A quantum dot of 20 unit cubes in four layers

Layer 1:
· · · · ·
· · · · ·
· A · B ·
· · · · ·

Layer 2:
· · · C ·
· · · D E
F G H I ·
· J · · ·

Layer 3:
· · · K ·
· L M N ·
· O P · ·
· Q R · ·

Layer 4:
· · · · ·
· · · S ·
· · · · ·
· T · · ·

Layers are stacked along z, with x to the right and y up the page. Bound the lowest eigenvalue λ of the continuum −∇² in the union of A to T, with ψ = 0 on its surface. Then bound the probabilities of some well-occupied cubes.

Bounds, including those on probabilities, are rounded outwards (lower ones down, upper ones up). Gaps and the probabilities' ranges come from the printed bounds.

Enlarging the dot lowers λ, so the enclosing 5×4×4 box gives λ ≥ π²(1/25 + 1/16 + 1/16) ≥ 1.628. The ball of the same volume 20, with a radius just under 1.6839, lies lower too (Faber–Krahn), so λ ≥ π²/1.6839² ≥ 3.480. Along a wall-to-wall chord of length ℓ, the kinetic energy is at least π²/ℓ² per unit probability. Summed over the axis-parallel chords through a point, 1/ℓ² is 1/16 + 1/9 + 1/4 = 61/144 in G and I; 1/9 + 1/9 + 1/4 = 17/36 in D, N, O and Q; 1/9 + 1/4 + 1/4 = 11/18 in P; 1/9 + 1/9 + 1 = 11/9 in L and M; 1/16 + 1/4 + 1 = 21/16 in H; 1/9 + 1/4 + 1 = 49/36 in C, J and R; and no less in A, B, E, F, K, S and T. So λ ≥ 61π²/144 ≥ 4.180.

A plane section, which costs at least its own lowest level (certified separately), can replace two of the chords. Each cube then pays for its section and for the chord normal to it.

normal | sections and their lower bounds | a cheapest cube | λ ≥
x | AGJLOQT 4.29; BCDIKNS 4.45; HMPR 8.10; E, F 19.73 | G: 4.29 + π²/16 | 4.90
y | ABFGHIOP 4.13; DELMNS 7.62; JQRT 8.10; CK 12.33 | I: 4.13 + π²/9 | 5.22
z | KLMNOPQR 3.47; CDEFGHIJ 7.62; A, B, S, T 19.73 | N: 3.47 + π²/9 | 4.56

The inscribed 2×3×1 box LMOPQR gives λ ≤ 49π²/36 ≤ 13.44. A better trial state mixes the normalized ground states of four boxes, each extended by zero: u₁ on LMOPQR (2×3×1, level 13.44), u₂ on GHOP (2×1×2, level 14.81), u₃ on GJOQ (1×2×2, level 14.81) and u₄ on AGO (1×1×3, level 20.84). Where they overlap, (∫uᵢuⱼ, ∫∇uᵢ·∇uⱼ) is (0.429, 2.60) for u₁u₂; (0.291, 1.77) for u₁u₃; (0.154, 0.717) for u₁u₄; (0.360, 2.67) for u₂u₃; (0.487, 6.53) for u₂u₄ and u₃u₄. These are rounded to the safe side, and ψ = 10u₁ + 8u₂ + 7u₃ − u₄ has ∫ψ² ≥ 346.01 and ∫|∇ψ|² ≤ 3790.97, so λ ≤ 10.96.

Hersch's method gives each shared face its own number p, and adds p∫ψ² over that face to the energy on one side and −p∫ψ² on the other, which changes nothing in total. Each cube then separates into intervals with these Robin coefficients at their ends (∞ at walls), and λ is at least the lowest cube's level. The table gives each interval's two coefficients and its ground state, with rounded constants and coordinates measured within the cube, and adds up the exact levels, each rounded down.

cube | x ends: ground state | y | z | level ≥
A | (∞, ∞): sin(πx) | (∞, ∞): sin(πy) | (∞, −3.3): sinh(3.29z) | 9.86 + 9.86 − 10.83 = 8.89
B | (∞, ∞): sin(πx) | (∞, ∞): sin(πy) | (∞, −3.3): sinh(3.29z) | 9.86 + 9.86 − 10.83 = 8.89
C | (∞, ∞): sin(πx) | (−1.4, ∞): sinh(1.14(1−y)) | (∞, −1.1): sinh(0.553z) | 9.86 − 1.31 − 0.31 = 8.24
D | (∞, 3.3): sin(2.49x) | (−0.6, 1.4): sinh(0.178(1−y) + 0.13) | (∞, −0.2): sin(1.43z) | 6.22 − 0.04 + 2.05 = 8.23
E | (−3.3, ∞): sinh(3.29(1−x)) | (∞, ∞): sin(πy) | (∞, ∞): sin(πz) | −10.83 + 9.86 + 9.86 = 8.89
F | (∞, −3.3): sinh(3.29x) | (∞, ∞): sin(πy) | (∞, ∞): sin(πz) | −10.83 + 9.86 + 9.86 = 8.89
G | (3.3, 1): sin(1.65x + 0.46) | (1.7, ∞): sin(2.22(1−y)) | (3.3, −0.5): sin(0.764z + 0.23) | 2.72 + 4.94 + 0.58 = 8.24
H | (−1, 1.4): sinh(0.942(1−x) + 0.82) | (∞, ∞): sin(πy) | (∞, −1.2): sinh(0.790z) | −0.89 + 9.86 − 0.63 = 8.34
I | (−1.4, ∞): sinh(1.14(1−x)) | (∞, 0.6): sin(1.88y) | (3.3, ∞): sin(2.49(1−z)) | −1.31 + 3.53 + 6.22 = 8.44
J | (∞, ∞): sin(πx) | (∞, −1.7): sinh(1.55y) | (∞, −0.7): sin(0.921z) | 9.86 − 2.42 + 0.84 = 8.28
K | (∞, ∞): sin(πx) | (−2.4, ∞): sinh(2.36(1−y)) | (1.1, ∞): sin(2.06(1−z)) | 9.86 − 5.56 + 4.24 = 8.54
L | (∞, 0.1): sin(1.63x) | (−2.1, ∞): sinh(2.03(1−y)) | (∞, ∞): sin(πz) | 2.66 − 4.12 + 9.86 = 8.40
M | (−0.1, 0.6): cos(0.613x + 0.16) | (−1.5, ∞): sinh(1.29(1−y)) | (∞, ∞): sin(πz) | 0.37 − 1.66 + 9.86 = 8.57
N | (−0.6, ∞): sin(1.05(1−x)) | (∞, 2.4): sin(2.36y) | (0.2, 3.3): sin(1.34(1−z) + 0.38) | 1.10 + 5.58 + 1.78 = 8.46
O | (∞, 0.3): sin(1.74x) | (0.5, 2.1): sin(1.35(1−y) + 0.57) | (0.5, ∞): sin(1.84(1−z)) | 3.03 + 1.82 + 3.37 = 8.22
P | (−0.3, ∞): sin(1.35(1−x)) | (1.2, 1.5): cos(1.48y − 0.68) | (1.2, ∞): sin(2.09(1−z)) | 1.82 + 2.17 + 4.37 = 8.36
Q | (∞, 1.3): sin(2.12x) | (∞, −0.5): sin(1.17y) | (0.7, 3.3): sin(1.55(1−z) + 0.44) | 4.49 + 1.35 + 2.41 = 8.25
R | (−1.3, ∞): sinh(0.978(1−x)) | (∞, −1.2): sinh(0.790y) | (∞, ∞): sin(πz) | −0.96 − 0.63 + 9.86 = 8.27
S | (∞, ∞): sin(πx) | (∞, ∞): sin(πy) | (−3.3, ∞): sinh(3.29(1−z)) | 9.86 + 9.86 − 10.83 = 8.89
T | (∞, ∞): sin(πx) | (∞, ∞): sin(πy) | (−3.3, ∞): sinh(3.29(1−z)) | 9.86 + 9.86 − 10.83 = 8.89

Hence λ ≥ 8.22, set by O, which beats the planes' 5.22. Subdividing tightens this. Each row below uses the optimal p on its grid for the lower bound, and Rayleigh–Ritz with piecewise triquadratic functions for the upper one. Graded parts grow as 1:3:5 from both ends.

parts per side | numbers p | functions | lower | upper | gap/upper | time
1 | 25 | 50 | 8.31 | 9.72 | 15% | 10 ms
2 equal | 340 | 780 | 8.58 | 9.48 | 9.5% | 70 ms
4 equal | 3280 | 8120 | 8.93 | 9.39 | 4.9% | 0.8 s
4 graded | 3280 | 8120 | 9.06 | 9.35 | 3.1% | 1.0 s
6 graded | 11700 | 29700 | 9.18 | 9.34 | 1.7% | 5.7 s

Add a potential ±v where the ground state has probability P. As a trial state it gives λ(±v) ≤ λ ± vP, so with λ ≤ 9.34, Hersch's lower bounds on λ(+v) and λ(−v) confine P.

place | v | λ(+v) ≥ | λ(−v) ≥ | proved range of P | best trial state
O | 5 | 10.21 | 7.23 | 17.4% to 42.2% | 30.1%
P | 5 | 9.75 | 7.63 | 8.2% to 34.2% | 19.7%
G | 5 | 9.69 | 7.55 | 7.0% to 35.8% | 18.0%